Weighted clusters for the SU(4) Heisenberg model on the square-hexagon-dodecagon lattice with the diameters of its hexagons, J = (1, 1, 1, 1)

SU(4) spins, each with four colours, sit on the infinite square-hexagon-dodecagon lattice with the diameters of its hexagons. Its 2D cell has twelve sites (A1 to A12), and A8(0,1) is A8 shifted by (0,1) cells. Each cell's 24 bonds form four symmetry classes:
class 1, J₁ = 1: A1–A12, A2–A7, A3–A11, A4–A5, A6–A10, A8–A9 (making dimers)
class 2, J₂ = 1: A1–A8(0,1), A2–A4, A3–A6(1,0), A5–A7, A9–A12(0,−1), A10–A11(−1,0) (making dimers)
class 3, J₃ = 1: A1–A2, A3–A7, A4–A10, A5–A9, A6–A8, A11–A12 (making dimers)
class 4, J₄ = 1: A1–A3, A2–A11, A4–A8, A5–A6, A7–A12, A9–A10 (diameters, making dimers)
H = Σ J Pᵢⱼ counts each bond once. Pᵢⱼ swaps two sites' colours. Bound the ground-state energy per site, e.

Bounds are rounded outwards (lower ones down, upper ones up). Unless stated otherwise, gaps and percentages come from the printed numbers.

Let p₁, p₂, p₃, p₄ be the means of ⟨P⟩ over each class. Then e = 0.5 p₁ + 0.5 p₂ + 0.5 p₃ + 0.5 p₄. The contents of Young diagrams with at most four rows show p₂ ≥ −1 on a bond and 3p₁ + 3p₃ + 3p₄ ≥ −5 on a complete bipartite graph of 3 + 3 sites (A1, A7, A11, A2, A3, A12). Multiplying by 0.5 and 1/6 and summing gives e ≥ −1.3334.

Any state bounds e from above. These repeat a unit along the given cell vectors, perhaps with commuting or disjoint gates on top, so that interval arithmetic can evaluate them on the infinite lattice.
optimized unit | repeated by | e ≤
twelve unentangled spins | (1,0) (0,1) | 10⁻⁶
three 8-site clusters | (1,0) (1,−2) | −0.8350
three 8-site clusters joined by nine 2-site gates | (1,0) (1,−2) | −0.8369

For Anderson's cluster bound, spread one cell's total couplings, 6 for p₁, 6 for p₂, 6 for p₃ and 6 for p₄, over the matching terms in a cluster, to make an operator W. Averaged over its symmetry copies, ⟨W⟩ = 12e in the ground state, so e ≥ λ/12 for its lowest eigenvalue λ. The weights can be tuned, and other terms added with weights that cancel over equivalent places, since neither changes that average. These are four of 20 clusters tried with tuned weights, each the best trade-off of bound and simplicity in its size range, except II, picked as a weaker contrast:
I, A1 with its four neighbours and two further sites: A1, A12, A2, A8(0,1), A3, A11, A7
II, a square with four of its eight neighbours: A1, A12, A9(0,1), A8(0,1), A2, A11, A5(0,1), A6(0,1)
III, A1 with its four neighbours and four further sites: A1, A12, A2, A8(0,1), A3, A11, A7, A9(0,1), A4
IV, A1 with its four neighbours and five further sites: A1, A12, A2, A8(0,1), A3, A11, A7, A9(0,1), A4, A4(0,1)

The table has certified lower bounds on e, with the number of free weights in brackets. The gap is from a row's best bound to the best trial state's energy, relative to 1.3369, that state's depth below the infinite-temperature energy 0.5.
cluster | sites | bonds by class | equal weights | tuned weights | added pair terms | added three-site terms | gap | seconds
I | 7 | 3+1+3+3 | −1.3075 | −1.2635 (6) | −1.1713 (11) | −1.1595 (27) | 24% | 0.5
II | 8 | 2+2+4+2 | −1.5412 | none free | none free | none free | 53% | 0.1
III | 9 | 4+3+3+3 | −1.2238 | −1.1568 (9) | −1.1145 (24) | not run | 21% | 1
IV | 10 | 4+3+3+4 | −1.2136 | −1.1421 (10) | −1.0978 (28) | not run | 20% | 6
On IV, tuned weights close 19% of the gap from −1.2136 and added pair terms 12%. The 7 sites of I beat the 8 of II by 0.3817.

Number the sites of IV from 1 to 10. Each row's terms share its weight evenly.
for | terms | equal weight | mean in a ground state of that W | tuned weight
p₁ | 1–2 | 1.5 | −0.277 | 3
p₁ | 3–7 | 1.5 | −0.302 | 1.5
p₁ | 4–8 | 1.5 | −0.807 | 0.6
p₁ | 5–6 | 1.5 | −0.771 | 0.9
p₂ | 1–4 | 2 | −0.724 | 2.3
p₂ | 2–8 | 2 | −0.702 | 1.5
p₂ | 3–9 | 2 | −0.853 | 2.2
p₃ | 1–3 | 2 | −0.532 | 3.4
p₃ | 2–6 | 2 | −0.662 | 1.6
p₃ | 5–7 | 2 | −0.872 | 1
p₄ | 1–5 | 1.5 | −0.214 | 2.2
p₄ | 2–7 | 1.5 | −0.545 | 1.4
p₄ | 3–6 | 1.5 | −0.258 | 1.5
p₄ | 4–10 | 1.5 | −0.740 | 0.9
Equal weights let p₁ be −0.807 on 4–8 but −0.277 on the equivalent 1–2. Tuning gives these two terms the weights 0.60 and 3.0, and both means become −0.475 in a mixture of the tuned W's lowest states. For the Young diagrams [4,2,2,2], [3,3,2,2], [3,3,3,1], [4,3,2,1], [4,4,1,1], W's lowest levels are −13.7060, −13.7050, −13.3669, −13.0182, −11.9645, and no other sector goes below the least of them. With these rounded weights, interval Cholesky factorization proves W ≥ −13.7061, so e ≥ −1.1422. The table's −1.1421 comes from a separate certificate, with the weights tuned to seven decimals.

That optimum still tells apart operators that the lattice makes equivalent. Added terms equalize the sets (a), (b) and (c) in turn, each the best of up to four tried, using eleven of the 18 further free weights.
set | added terms | mean just before its turn | weight
(a) | P on 1–6 | 0.481 | −0.04
(a) | P on 1–7 | 0.484 | −0.02
(a) | P on 2–3 | 0.409 | 0.33
(a) | P on 2–5 | 0.131 | 0
(a) | P on 3–5 | 0.058 | 0.12
(a) | P on 6–7 | −0.997 | −0.44
(a) | P on 8–10 | 0.560 | 0.05
(b) | P on 1–10 | 0.103 | 0.71
(b) | P on 4–5 | −0.230 | −0.35
(b) | P on 6–9 | −0.175 | −0.13
(b) | P on 7–8 | −0.138 | −0.23
(c) | P on 1–9 | −0.047 | 0.34
(c) | P on 3–4 | −0.097 | −0.02
(c) | P on 6–8 | −0.182 | −0.32
The 14 earlier weights are now 3.3, 1.67, 0.16, 0.87, 2.25, 2.22, 1.53, 2.99, 1.98, 1.03, 2.22, 2.01, 1.59, 0.18. With this rounding, W ≥ −13.1949, so e ≥ −1.0996, a gain of 0.0426. With unrounded weights, the three steps bring 76%, 19% and 4% of the gain (99% in all, owing to rounding). The table's −1.0978 comes from a separate certificate, with all 28 free weights tuned to seven decimals.

The best lower bound is the table's entry for IV with added pair terms, whose certificate isn't printed. So −1.0978 ≤ e ≤ −0.8369, which is 0.8369 to 1.0978 below the unentangled state's 0.
uncertified mean | optimum of cluster IV | best trial state | difference × coefficient in e
p₁ | −0.4813 | −0.7075 | −0.1131
p₂ | −0.7827 | −0.5907 | 0.0960
p₃ | −0.4736 | −0.1654 | 0.1541
p₄ | −0.4578 | −0.2102 | 0.1238
The last column adds up to 0.2608, which differs from cluster IV's gap of 0.2609 owing to rounding.

Retuning cluster I, without added terms, at other values of J₂ gives these bounds, beside its uncertified means:
J₂ | e ≥ | p₁ | p₂ | p₃ | p₄
0.25 | −0.9115 | −0.54 | −0.84 | −0.54 | −0.54
0.5 | −1.0234 | −0.53 | −0.93 | −0.53 | −0.53
0.75 | −1.1421 | −0.52 | −0.96 | −0.52 | −0.52
1.25 | −1.3861 | −0.51 | −0.98 | −0.51 | −0.51
1.5 | −1.5095 | −0.51 | −0.99 | −0.51 | −0.51
2 | −1.7573 | −0.51 | −0.99 | −0.51 | −0.51
Used as a trial state at another J₂, the original ground state has energy e + (0.5 p₂)(J₂ − 1), which can't be below that row's bound. Since e ≤ −0.8369, J₂ = 0.25 gives p₂ ≤ (−0.9115 + 0.8369)/(−0.375) ≤ 0.199.